Bound states of a waveguide link with two leads

· · A · B ·
· C D E F G
H I · · · ↓
· J K · · ·
L M · · · ·
↓ · · · · ·

The lettered columns are 2, 3, 2, 2, 3 and 2 wide, and the rows, from the top, 2, 3, 2, 2 and 3 high. Each arrow continues its row or column to infinity. With hard walls, bound the eigenvalues λₙ of −∇² below the continuum.

Bounds are rounded outwards (lower ones down, upper ones up). Gaps and binding energies come from the printed numbers.

The leads are 2 wide, so the continuum's edge is π²/4 = 2.467401. Hersch's method gives each shared border its own number p, and adds p∫ψ² over that border to the energy on one side and −p∫ψ² on the other, which changes nothing in total. Each piece then separates into intervals with these Robin coefficients at their ends (∞ at walls), and λ₁ is at least the lowest piece's level. The table gives each interval's two coefficients and its ground state, with rounded constants and coordinates measured within the piece, and adds up the exact levels, each rounded down.

piece | x ends: ground state | y ends: ground state | level ≥
A | (∞, ∞): sin(πx/2) | (−1.3, ∞): sinh(1.28(2−y)) | 2.467 − 1.651 = 0.816
B | (∞, ∞): sin(πx/3) | (−0.7, ∞): sinh(0.570(2−y)) | 1.096 − 0.326 = 0.770
C | (∞, 0.2): sin(0.627x) | (0.1, ∞): sin(0.580(3−y)) | 0.392 + 0.336 = 0.728
D | (−0.2, 0.4): sin(0.133(2−x) + 0.32) | (∞, 1.3): sin(0.854y) | 0.017 + 0.728 = 0.745
E | (−0.4, −0.1): cosh(0.551(2−x) − 0.18) | (∞, ∞): sin(πy/3) | −0.304 + 1.096 = 0.792
F | (0.1, 0.5): cos(0.388x − 0.25) | (∞, 0.7): sin(0.770y) | 0.150 + 0.592 = 0.742
G | (−0.5, ∞): (2−x) | (1.32, ∞): sin(0.856(3−y)) | 0.731
H | (∞, −1.3): sinh(1.28x) | (∞, ∞): sin(πy/2) | −1.651 + 2.467 = 0.816
I | (1.3, ∞): sin(0.854(3−x)) | (0.1, −0.1): exp(0.1y) | 0.728 − 0.010 = 0.718
J | (∞, 1.3): sin(0.854x) | (0.1, −0.1): exp(0.1y) | 0.728 − 0.010 = 0.718
K | (−1.3, ∞): sinh(1.28(2−x)) | (∞, ∞): sin(πy/2) | −1.651 + 2.467 = 0.816
L | (∞, −0.5): x | (1.32, ∞): sin(0.856(3−y)) | 0.731
M | (0.5, ∞): sin(0.725(3−x)) | (∞, −0.1): sin(0.451y) | 0.525 + 0.203 = 0.728

The leads at G and L, with p = −1.32, have π²/4 − 1.32² ≥ 0.725. So λ₁ ≥ 0.718.

Cutting off a lead 1.5 widths down with a Robin wall of coefficient κ leaves a tail that costs at least its threshold minus κ². So λₙ is at least the smaller of that and the cut region's n-th level, which finite elements bound by Lehmann–Goerisch. The same functions, with tails that decay at the rate κ, give upper bounds. Binding is the edge minus the upper bound.

n | κ | lower | upper | binding/edge | gap/binding
1 | 1.259 | 0.880706 | 0.880728 | 64.3% | 0.0014%
2 | 1.241 | 0.925852 | 0.925884 | 62.5% | 0.0021%
3 | 1.195 | 1.03841 | 1.03844 | 57.9% | 0.0021%
4 | 1.096 | 1.26439 | 1.26442 | 48.8% | 0.0025%
5 | 0.9734 | 1.51954 | 1.51958 | 38.4% | 0.0042%
6 | 0.8408 | 1.76018 | 1.76024 | 28.7% | 0.0085%
7 | 0.7171 | 1.95298 | 1.95303 | 20.8% | 0.0097%
8 | 0.5541 | 2.16024 | 2.16028 | 12.4% | 0.013%
9 | 0.2723 | 2.39316 | 2.39322 | 3.01% | 0.081%

Neumann cuts at the arrows' tails leave level 10 at or above 2.662, so exactly nine levels lie below the edge. The maps give the trial probabilities in percent (uncertified), with the sign of ψ, or ± where both signs matter.

n = 1, with under 1% in the leads:
 ·  · <1  ·  2  ·
 · 21 13  8 18  2
<1 17  ·  ·  ·  ·
 · 12 <1  ·  ·  ·
 1  6  ·  ·  ·  ·

n = 2, with under 1% in the leads:
  ·   ·  <1   ·  +6   ·
  ·  −4  ±1  +7 +44  +5
 <1 −10   ·   ·   ·   ·
  · −12  <1   ·   ·   ·
 −2  −9   ·   ·   ·   ·

n = 3, with under 1% in the leads:
  ·   ·  −1   ·  +1   ·
  · −21 −17  −2  +8  +2
 <1  ±2   ·   ·   ·   ·
  · +12  <1   ·   ·   ·
 +6 +28   ·   ·   ·   ·

n = 4, with under 1% in the leads:
  ·   ·  −1   ·  +1   ·
  ·  ±5 −21 −11  +4  +2
 +1 +22   ·   ·   ·   ·
  ·  +5  <1   ·   ·   ·
 −8 −19   ·   ·   ·   ·

n = 5, with 1% in the leads:
  ·   ·  <1   ·  <1   ·
  · +21  ±5 −19  ±8  +6
 <1  ±5   ·   ·   ·   ·
  · −16  −1   ·   ·   ·
 +9  +9   ·   ·   ·   ·

n = 6, with 3% in the leads:
  ·   ·  +1   ·  −2   ·
  ·  ±5 +10  −7 ±19 +27
 <1  −6   ·   ·   ·   ·
  ·  +8  +1   ·   ·   ·
 −7  ±4   ·   ·   ·   ·

n = 7, with 4% in the leads:
  ·   ·  <1   · −12   ·
  · −10  ±3  +7  ±9 +14
 +2 +13   ·   ·   ·   ·
  ·  −7  −1   ·   ·   ·
+11  ±7   ·   ·   ·   ·

n = 8, with 3% in the leads:
  ·   ·  +2   · +21   ·
  · −11 +11 −11 ±15  −2
 <1  +4   ·   ·   ·   ·
  ·  ±2  <1   ·   ·   ·
+10  ±8   ·   ·   ·   ·

n = 9, with 15% in the leads:
  ·   ·  <1   ·  +4   ·
  ·  ±7  ±2  ±1  ±4  <1
 +3  +9   ·   ·   ·   ·
  · −13  −4   ·   ·   ·
−17 +21   ·   ·   ·   ·